A waveguide of width 2 with two bulges

x | 0 | 4 | 10 | 14 | 15 | 17 | 21 | 22 | 28
ceiling | 2 | 3 | 4 | 4 | 2 | 1 | 3 | 1 | 2
floor | 0 | 0 | 0 | 0 | 0 | 0 | 0 | 0 | 0

Two hard walls run straight between these heights, and level beyond them. Bound the eigenvalues λₙ of −∇² below the continuum.

Bounds are rounded outwards (lower ones down, upper ones up), and all levels with the potential V are rounded down. Gaps and percentages come from the printed numbers, and those over 300% keep two significant digits.

The continuum's edge is π²/4 = 2.467401. A cross-section of width w costs at least V = π²/w², so the lowest level of −f″ + Vf is a lower bound. Trial states f(x) times the local transverse ground state instead see W = V + (π²(a² + ab + b²)/3 + (a − b)²/4)/w², where a and b are the floor's and ceiling's slopes. So every level of −f″ + Wf is an upper bound (Born–Huang).

x | w | a, b | Ww²
0 to 4 | 2 to 3 | 0, 1/4 | 49π²/48 + 1/64 = 10.09
4 to 10 | 3 to 4 | 0, 1/6 | 109π²/108 + 1/144 = 9.968
10 to 14 | 4 | 0, 0 | π² = 9.870
14 to 15 | 4 to 2 | 0, −2 | 7π²/3 + 1 = 24.03
15 to 17 | 2 to 1 | 0, −1/2 | 13π²/12 + 1/16 = 10.75
17 to 21 | 1 to 3 | 0, 1/2 | 13π²/12 + 1/16 = 10.75
21 to 22 | 3 to 1 | 0, −2 | 7π²/3 + 1 = 24.03
22 to 28 | 1 to 2 | 0, 1/6 | 109π²/108 + 1/144 = 9.968

At the energy edge − κ², the solution that decays on the left starts with f′/f = κ. By Sturm, a level lies lower exactly if f has a node or ends with f′/f < −κ. In unit steps, integrate with each step's least V at κ = 1.4, and with its largest W at κ = 1.2. The integration carries unrounded values.

to x | w there | least V | f′/f | largest W | f′/f
1 | 9/4 | 1.950 | 1.218 | 2.523 | 1.221
2 | 5/2 | 1.579 | 1.057 | 1.993 | 1.013
3 | 11/4 | 1.305 | 0.919 | 1.615 | 0.814
4 | 3 | 1.097 | 0.798 | 1.334 | 0.628
5 | 19/6 | 0.984 | 0.716 | 1.108 | 0.438
6 | 10/3 | 0.888 | 0.644 | 0.994 | 0.280
7 | 7/2 | 0.806 | 0.577 | 0.897 | 0.111
8 | 11/3 | 0.734 | 0.513 | 0.814 | −0.106
9 | 23/6 | 0.672 | 0.450 | 0.741 | −0.479
10 | 4 | 0.617 | 0.387 | 0.678 | −1.922
11 | 4 | 0.617 | 0.359 | 0.617 | node
12 | 4 | 0.617 | 0.345 | 0.617 | –
13 | 4 | 0.617 | 0.338 | 0.617 | –
14 | 4 | 0.617 | 0.335 | 0.617 | –
15 | 2 | 0.617 | 0.333 | 6.007 | –
16 | 3/2 | 2.467 | 1.299 | 4.780 | –
17 | 1 | 4.386 | 1.954 | 10.755 | –
18 | 3/2 | 4.386 | 1.969 | 10.755 | –
19 | 2 | 2.467 | 1.429 | 4.780 | –
20 | 5/2 | 1.579 | 1.078 | 2.689 | –
21 | 3 | 1.097 | 0.825 | 1.721 | –
22 | 1 | 1.097 | 0.780 | 24.029 | –
23 | 7/6 | 7.251 | 2.581 | 9.968 | –
24 | 4/3 | 5.552 | 2.249 | 7.323 | –
25 | 3/2 | 4.386 | 1.975 | 5.607 | –
26 | 5/3 | 3.553 | 1.752 | 4.430 | –
27 | 11/6 | 2.936 | 1.567 | 3.588 | –
28 | 2 | 2.467 | 1.410 | 2.966 | –

The first ends above −1.4 with no node, so no level is below 0.5074. The second has a node, so λ₁ ≤ 1.028. These and finer steps give these levels, where with V only the first is a bound:

step | levels with V | with W
1 | 0.7158, 0.9519, 1.215, 1.522, 1.775, 1.867, 2.234 | 0.7796, 1.088, 1.424, 1.815, 2.238
1/4 | 0.7303, 0.9858, 1.264, 1.590, 1.954, 2.065, 2.331 | 0.7582, 1.046, 1.358, 1.721, 2.121
1/32 | 0.7354, 0.9971, 1.281, 1.613, 1.984, 2.180, 2.363 | 0.7532, 1.035, 1.341, 1.698, 2.091, 2.46169

Cutting off a lead 1.5 widths down with a Robin wall of coefficient κ leaves a tail that costs at least its threshold minus κ². So λₙ is at least the smaller of that and the cut region's n-th level, which finite elements bound by Lehmann–Goerisch. The same functions, with tails that decay at the rate κ, give upper bounds. Binding is the edge minus the upper bound.

n | κ | lower | upper | binding/edge | gap/binding
1 | 1.31 | 0.749579 | 0.749580 | 69.6% | 5.8×10⁻⁵%
2 | 1.199 | 1.02714 | 1.02715 | 58.4% | 0.00069%
3 | 1.067 | 1.32694 | 1.32695 | 46.2% | 0.00088%
4 | 0.8904 | 1.67427 | 1.67428 | 32.1% | 0.0013%
5 | 0.6422 | 2.05479 | 2.05480 | 16.7% | 0.0024%
6 | 0.2142 | 2.42145 | 2.42147 | 1.86% | 0.044%
7 | 0.08095 | 2.460832 | 2.460838 | 0.27% | 0.091%

Neumann cuts at x = 0 and 28 leave level 8 at or above 2.665, so exactly seven levels lie below the edge. Of the binding energies of the first seven, in steps of 1/32, V gives 101%, 102%, 104%, 108%, 117%, 630% and 1600%, and W gives 100%, 99%, 99%, 97%, 91%, 12% and nothing.